Jaynes–Cummings–Hubbard model on the kagome lattice at filling 1/2

Each site of the infinite kagome lattice (corner-sharing triangles) holds any number of photons a, and one two-level atom with lowering operator σ, so that n = a†a + σ†σ counts excitations. A site has 4 neighbours.
H = −Σ_⟨ij⟩ K_ij + Σ u_i, with K_ij = a_i†a_j + h.c. and u = −16(a†σ + σ†a).
Bound e, the lowest energy per site at mean density ⟨n⟩ = 1/2.

Bounds and percentage ranges are rounded outwards (lower ends down, upper ends up). Gaps and other percentages come from the printed numbers.

Anderson's bound writes H as a sum of overlapping cluster Hamiltonians h, each at least its lowest level. A chemical potential handles the density: replacing u by v = u + 16.1n shifts e by 8.05. Each h conserves N = Σ n, so small N can be diagonalized (levels at or near the minimum are rounded down, to certified floors). For the tail of large N, h is bounded by a sum of one-site floors, since ±K_ij ≤ n_i + n_j, and a tangent to the lower polariton, −16√n, gives u ≥ −9 − (64/9)n.
A bond has h = −K₁₂ + ¼(v₁ + v₂). On |σ, σ⟩, |a, σ⟩, |a, a⟩, |aσ, 0⟩, |a², 0⟩ (symmetrized) it is [8.05, −4√2, 0, 0, 0; −4√2, 8.05, −4√2, −1, 0; 0, −4√2, 8.05, 0, −2; 0, −1, 0, 8.05, −4√2; 0, 0, −2, −4√2, 8.05]. For N = 0…3 the lowest levels are 0, −0.5062, −0.484, 0.645. For whole n the floor is (449/360)n − 2.25 ≥ n − 2.25 on each end, so h ≥ N − 4.5, which is at least −0.5 from N = 4 on. So e ≥ −8.05 + 2 × (−0.5062) ≥ −9.063.

For the star of bonds around a site, let h be 0.51u + 8.59n at the centre, plus the mean of 0.49u + 8.24n − 2K over its 4 neighbours. For N = 0…5 the lowest levels are 0, −0.293, −0.4043, −0.4038, −0.286, 0.027, and none is below 0.731 from there to N = 12. For whole n the floor is (889/300)n − 4.59 ≥ 0.68n − 4.59 on the centre and (31/45)n − 1.1025 ≥ 0.68n − 1.1025 on each of 4 tips, so h ≥ 0.68N − 9, which is at least −0.16 from N = 13 on. The stars add up to H with u replaced by u + 16.83n, so e ≥ −8.415 − 0.4043 ≥ −8.820.

Trial states bound e from above. The best Gutzwiller product of one-site states that was found has probabilities P(0), P(1), … ≈ 0.520, 0.461, 0.019, <0.001, … with |⟨a⟩| = 0.48 and |⟨σ⟩| = 0.38. From its unrounded amplitudes, on-site energy −7.7816 and hopping −0.9238 give e ≤ −8.705. Products of clusters of 2 sites, holding 1/4 of the bonds, give −8.712. Those of 3 sites, holding 1/2 of the bonds, give −8.724.

In the table, a cluster's bonds first have equal weights within a class, each with its share of its ends. Then each u, n and bond gets its own weight. The chemical potential is optimized for every entry. Sectors up to the listed N are certified one by one, on symmetric states, which hold the lowest level by Perron–Frobenius. A star's rim is the bonds among its tips. Gaps from the reweighted bounds to −8.724 are relative to T = 0.928, the size of the hopping energy in the cluster product.
clusters | sites | N ≤ | states in the largest sector | e ≥ (equal) | e ≥ (reweighted) | gap | seconds
bonds | 2 | 18 | 37 | −9.063 | −9.063 | 37% | 0.09
pairs of adjacent bonds | 3 | 7 | 106 | −8.883 | −8.883 | 17% | 0.2
triangles | 3 | 7 | 40 | −8.870 | −8.870 | 16% | 0.05
stars | 5 | 12 | 1868 | −8.820 | −8.820 | 10% | 1
stars with their rims | 5 | 12 | 4224 | −8.827 | −8.819 | 10% | 3

Once averaged over the lattice's symmetries, a state has the same ⟨n⟩, ⟨u⟩ and ⟨K⟩ throughout each class, and reweighting exploits that. The optimum of the equally weighted stars with their rims has these uncertified averages:
part | averages | its best share of the class's u or K
α: 1 site of degree 4 | ⟨n⟩ = 0.49, ⟨u⟩ = −7.73 | 0.47
β: 4 sites of degree 2 | ⟨n⟩ = 0.50, ⟨u⟩ = −7.88 | 0.53
4 bonds α–β | ⟨K⟩ = 0.49 | 0.92
2 bonds β–β | ⟨K⟩ = 0.52 | 0.08
After reweighting, ⟨u⟩ = −7.82 on sites and ⟨K⟩ = 0.50 on bonds. Leaving the weights of n, of u or of the bonds unoptimized gives −8.824, −8.824 or −8.827. With all weights free, also making equivalent sites agree on every P(n) up to n = 4 adds nothing visible. At the reweighted optimum (−8.819) the 5-site cluster has N = 2 and 3 with weights 0.50 and 0.50, and P(n) ≈ 0.515, 0.470, 0.015, <0.001, … on a site of degree 4, against 0.518, 0.464, 0.018, <0.001, … in the cluster product. Thus −8.819 ≤ e ≤ −8.724, and the Gutzwiller bound is too high by 2.0% to 13% of T.

With the hopping scaled by s, using reweighted stars with their rims:
s | e ≥ | Gutzwiller e ≤
1/4 | −8.168 | −8.136
1/2 | −8.362 | −8.298
3/4 | −8.579 | −8.487
5/4 | −9.077 | −8.948
3/2 | −9.351 | −9.214
2 | −9.943 | −9.798
As e is concave in s, the true hopping energy at s = 1 is at least (−9.943 + 8.724)/1 = −1.219 and at most (−8.724 + 8.168)/0.75 < −0.741.